Dicke model of 2 + 10 qubits with a direct dipole coupling

Qubits with Pauli matrices X, Y, Z form groups of N = 2 and 10, and Σₛ sums over group s. They couple to an untruncated mode through q = a + a† and yₛ = ΣₛXᵢ/√Nₛ. In units of a's quantum,
H = a†a + 0.125Σ₁Zᵢ + 2Σ₂Zᵢ + 0.3qy₁ + 0.2qy₂ − 0.25y₁y₂.
Enclose the ground energy E over all spin sectors, and ⟨q²⟩.

Bounds are rounded outwards (lower ones down, upper ones up), and product states' energies are rounded up. Gaps come from the printed numbers.

With |A|² = A†A, a†a = |a − a†|²/4 + q²/4 − 1/2, so the commuting coordinates x = (q, y₁, y₂) have the potential xᵀKx/4, with K = [1, 0.6, 0.4; 0.6, 0, −0.5; 0.4, −0.5, 0]. The qubits' splittings are Δ = 0.25, 4. If each group were an oscillator (Holstein–Primakoff), the squared frequencies would be the eigenvalues of diag(1, 0.25, 4)(K + diag(0, 0.25, 4)), so z³ − 17.0625z² + 16.0825z + 0.97 = 0 and z ≈ −0.0569, 1.06, 16.1. A negative root means that ⟨X⟩ = 0 is unstable at large N, so there is no estimate. A product state with ⟨X⟩ = 0.867, 0.075, and each mode in its best Gaussian state, gives E ≤ −20.3133. Ritz's method on 1023 permutation-symmetric states about ⟨X⟩ = 0 gives E ≤ −20.3920, a gain of C ≈ 0.0787.

From below, subtract |A|²/4 for one operator A on each mode and each qubit, as if the ground state were a Gaussian in x.
For a: A = (a − a†) + 0.963q + 0.587y₁ + 0.083y₂. Its commutator leaves (0.963 − 1)/2 = −0.0185.
For a qubit of group 1: A = −icY + 0.746(X − y₁/√2) + (0.209q + 0.374y₁ − 0.048y₂)/√2. Its own X has the weight 0.746 + (0.374 − 0.746)/2 = 0.56, so c = 0.25/0.56 ≈ 0.44643 makes the commutator supply 0.125Z. In the sum over the group, Σ(X − y/√N)² = N − y² and its cross terms cancel, so the group costs 2(c² + 0.746²)/4 ≤ 0.378.
For a qubit of group 2: A = −icY + 2.004(X − y₂/√10) + (0.165q − 0.265y₁ + 2.001y₂)/√10. Its own X has the weight 2.004 + (2.001 − 2.004)/10 = 2.0037, so c = 4/2.0037 ≈ 1.99631, and the cost is 10(c² + 2.004²)/4 ≤ 20.0032.
Let W's rows be the linear forms in x that end each A. What is left of K is
K + diag(0, 0.746², 2.004²) − WᵀW = [0.001725, 0.000278, −0.000062; 0.000278, 0.001846, −0.000504; −0.000062, −0.000504, 0.002822].
That is positive semidefinite, with the nonzero pivots 0.0017, 0.0018, 0.0027, so E ≥ −0.0185 − 0.378 − 20.0032 = −20.3997.

With more digits, and with parts of W left out:
restriction | lower bound | gap/C | time
no x in the mode's A (adiabatic) | −20.818 | 5.4 | 9 ms
W diagonal | −21.242 | 11 | 9 ms
no q in the qubits' A | −20.444 | 0.66 | 8 ms
no y in the mode's A | −20.624 | 2.9 | 9 ms
no restriction | −20.3976 | 0.071 | 8 ms

Re-optimized squares give H + 0.05q² ≥ −20.3243 and H − 0.05q² ≥ −20.4924. Subtracting E ≤ −20.392 and dividing shows 1.354 ≤ ⟨q²⟩ ≤ 2.008 in the ground state, where a's vacuum has 1.

With one thing changed, and C taken afresh in each row:
change | product state's ⟨X⟩ | its energy | oscillator estimate | E | gap/C
mode–qubit couplings × 0.25 | 0, 0 | −20.250000 | −20.272863 | [−20.271492, −20.271454] | 0.0018
× 0.5 | 0, 0 | −20.25000 | −20.29912 | [−20.29179, −20.29150] | 0.0070
× 0.75 | 0.575, 0.042 | −20.2550 | unstable | [−20.3309, −20.3293] | 0.022
× 1.5 | 0.974, 0.123 | −20.581 | unstable | [−20.654, −20.633] | 0.40
× 2 | 0.993, 0.189 | −21.048 | unstable | [−21.117, −21.090] | 0.64
each N × 4 | 0.867, 0.075 | −81.253 | unstable | [−81.328, −81.296] | 0.74
each N × 20 | 0.867, 0.075 | −406.267 | unstable | [−406.337, −406.299] | 1.2